Slowest relaxation of a stirred mixture of 3 species

N particles react by
2A ⇌ A + C, k = 2 forward, 2 back
2A ⇌ 2C, k = 3 forward, 3 back
A + B ⇌ A + C, k = 2 forward, 2 back
A + B ⇌ B + C, k = 2 forward, 2 back
2B ⇌ 2C, k = 3 forward, 3 back
at rates k·nn′/N, or k·n(n − 1)/N for like reactants. Bound the master equation's least nonzero decay rate Δ, over all compositions, as N → ∞.

All bounds are rounded outwards (lower ones down, upper ones up). The percentage width comes from the printed bounds.

Write dp/dt = −Hp/N. Detailed balance holds at A:B:C = 1:1:1, so H is similar to a sum of positive terms hᵢⱼ, one for each pair of particles. Two particles: H = [[10,0,−2,0,0,−6], [0,4,−2,0,−2,0], [−4,−2,4,0,0,0], [0,0,0,6,0,−6], [0,−2,0,0,2,0], [−6,0,0,−6,0,12]] on AA,AB,AC,BB,BC,CC. So a pair term has norm at most 19.016.

Upper bounds. The fractions obey a′ = −8a² − 2ab + 2ac + 2bc + 6c², b′ = −2ab + 2ac − 6b² + 6c², c′ = 8a² + 4ab − 4ac + 6b² − 2bc − 12c². Near an equilibrium, linear observables are eigenfunctions up to an error of order 1/√N, so each nonzero eigenvalue x of the linearized dynamics is at least Δ. Its matrix is minus the Jacobian. For example, by composition A:B:C,
1:1:1 has [[16,0,−16], [0,14,−14], [−16,−14,30]]/3, x(3x² − 60x + 224) = 0, so Δ ≤ (30 − 2√57)/3 ≤ 4.9668.

Lower bounds. H² sums products of pair terms that coincide (≥ 0), share one particle (T) or are disjoint (R ≥ 0). If T + tR ≥ κH for n particles and some fixed t, averaging over the n-subsets of N particles gives T + tR(n − 3)/(N − 3) ≥ κH(N − 2)/(n − 2). For large N the left side is at most H², so Δ ≥ κ/(n − 2). For n = 3, κ is the least generalized eigenvalue away from the zero mode. On the class of connected states on which H acts:
AAA,AAB,AAC,ABB,ABC,ACC,BBB,BBC,BCC,CCC: H = [[30,0,−4,0,0,−6,0,0,0,0], [0,18,−4,0,−4,0,0,0,−6,0], [−12,−4,18,0,0,−4,0,0,0,−18], [0,0,0,14,−2,−6,0,−4,0,0], [0,−8,0,−4,10,−4,0,0,−4,0], [−18,0,−4,−6,−2,20,0,0,0,0], [0,0,0,0,0,0,18,0,−6,0], [0,0,0,−4,0,0,0,10,0,−18], [0,−6,0,0,−2,0,−18,0,16,0], [0,0,−6,0,0,0,0,−6,0,36]], T = [[624,8,−112,0,12,−152,0,0,0,72], [24,216,−112,8,−60,32,0,0,−56,72], [−336,−112,312,24,16,−48,0,72,24,−576], [0,8,24,136,−20,−88,0,−72,8,72], [72,−120,32,−40,96,−64,72,8,−56,0], [−456,32,−48,−88,−32,296,0,24,0,0], [0,0,0,0,12,0,216,0,−96,0], [0,0,72,−72,4,24,0,136,0,−504], [0,−56,24,8,−28,0,−288,0,176,0], [72,24,−192,24,0,0,0,−168,0,864]], κ = 0.1004
So Δ ≥ 0.100.

Lower bounds on Δ as n grows. Knabe's version uses only the n-particle gap ε and the pair term's norm, and the other columns are κ/(n − 2):
n | largest matrix | gap ε of H ≥ | Knabe (ε − 19.016)/(n − 2) | t = 0 | t = 1 | t = 100 | seconds
3 | 10 | 3.701 | none | 0.100 | 0.100 | 0.100 | 0.02
4 | 15 | 7.961 | none | 0.961 | 1.95 | 4.915 | 0.02
5 | 21 | 13.71 | none | 1.45 | 3.14 | 4.944 | 0.03
7 | 36 | 29.11 | 2.0188 | 1.94 | 4.50 | 4.955 | 0.03
10 | 66 | 44.08 | 3.133 | 2.28 | 4.68 | 4.9606 | 0.04
15 | 136 | 68.96 | 3.84 | 2.53 | 4.79 | 4.9632 | 0.08
25 | 351 | 118.6 | 4.32 | 2.72 | 4.871 | 4.9648 | 0.6

So 4.9648 ≤ Δ ≤ 4.9668, a width of 0.040% of the upper bound. A worst state (uncertified) at n = 25, t = 100 has mean composition 34:34:32%, against 33:33:33% (100% in all before rounding) for the best equilibrium above.